Three spinless fermions in a tilted lattice of three wells, in one dimension

Three spinless fermions (ħ = m = 1) move in the continuum between hard walls at x = ±3, in the potential v(x) = −2 cos(πx) + 0.5x. They have the Gaussian repulsion w(r) = 0.5 exp(−r²). E is the lowest level, and E′ the second level.

Bounds, including those on one-particle levels and Onsager's cost, are rounded outwards (lower ones down, upper ones up). Tabulated gaps come from the printed numbers.

The lowest one-particle levels are:
orbital | free wavenumber | energy to first order in v | certified at least
1 | (1/6)π | 0.1371 + 0 | −1.0078
2 | (1/3)π | 0.5483 + 0 | −0.1494
3 | (1/2)π | 1.2337 − 1.0000 | 0.9402
4 | (2/3)π | 2.1932 + 0 | 2.3264
5 | (5/6)π | 3.4269 + 0 | 3.5954
Dropping w gives E ≥ −1.0078 − 0.1494 + 0.9402 = −0.2170.

Onsager: w is positive definite, so the three particles with countercharges 0.9, 0.9 and 0.9 at −2, 0 and 2 have energy ≥ 0, self-terms included. In place of their repulsion, v gains 0.9w(|x + 2|) + 0.9w(|x|) + 0.9w(|x − 2|), at a cost of ½(3 + 0.9² + 0.9² + 0.9²)w(0) + 1.62w(2) + 0.81w(4) ≤ 1.373. The new levels give E ≥ −0.589 + 0.278 + 1.358 − 1.373 = −0.326, worse than dropping w.

A preliminary trial state gives E ≤ −0.13. Bazley's inequality w ≥ P[P(w + c)⁻¹P]⁻¹P − c holds for any projection P and shift c > 0. If P keeps the orbital products with energy under the cutoff −0.13 + 3c, all others stay at or above −0.13, and a finite matrix gives the bound. Projected singly, the pairs in the orbitals (1,2,3), even or odd under exchange, would trade means for harmonic means:
pair | number | ⟨w⟩ | 1/⟨1/(w + 0.7)⟩ − 0.7
(1,2) odd | 1 | 0.062 − 0.022 ≈ 0.040 | 0.035
(1,3) odd | 1 | 0.0047 − 0.0010 ≈ 0.0037 | 0.0030
(2,3) odd | 1 | 0.055 − 0.014 ≈ 0.041 | 0.035
First order is about −0.2170 + 0.040 + 0.0037 + 0.041 ≈ −0.132. The cutoff 1.97 keeps two states and gives −0.143. The final trial state's main configurations in the first eight orbitals have these uncertified weights.
orbitals | energy | in that matrix's lowest state | in the final trial state
(1,2,3) | −1.0078 − 0.1494 + 0.9402 = −0.2170 | 0.9996 | 0.9991
(1,2,4) | −1.0078 − 0.1494 + 2.3264 = 1.1692 | 0.0004 | 0.0005
all others | – | under 0.0005 | 0.0004

Rayleigh–Ritz gives upper bounds, and gaps are relative to w's effect, 0.0828.
c | cutoff | states | lower | upper | gap | time
0.7 | 1.97 | 2 | −0.143 | −0.132 | 13% | 30 ms
1.5 | 4.37 | 7 | −0.1357 | −0.1336 | 2.5% | 30 ms
3 | 8.87 | 24 | −0.13433 | −0.13416 | 0.21% | 30 ms
7 | 20.87 | 104 | −0.1342111 | −0.1342096 | 0.0018% | 50 ms
So −0.1342111 ≤ E ≤ −0.1342096. Even without w, the enclosures of the orbital energies would leave a gap of 8.1×10⁻⁷. The trial state has ⟨Σw⟩ ≈ 0.0804 and largest natural occupations 1.000, 1.000, 1.000, under 0.001.

The same method encloses the other states.
state | bound without w | main orbitals and weight | lower | upper | minus E
second level | 1.1692 | (1,2,4), over 99% | 1.504848 | 1.504863 | [1.6390576, 1.6390741]
third level | 2.2588 | (1,3,4), over 99% | 2.453779 | 2.453792 | [2.5879886, 2.5880031]

Other repulsions give:
w | E | E′ − E
0.05 exp(−r²) | [−0.20837, −0.20836] | [1.41186, 1.41188]
0.125 exp(−r²) | [−0.19575, −0.19574] | [1.45015, 1.45017]
0.25 exp(−r²) | [−0.17497, −0.17495] | [1.51361, 1.51364]
0.75 exp(−r²) | [−0.09449, −0.09447] | [1.76222, 1.76225]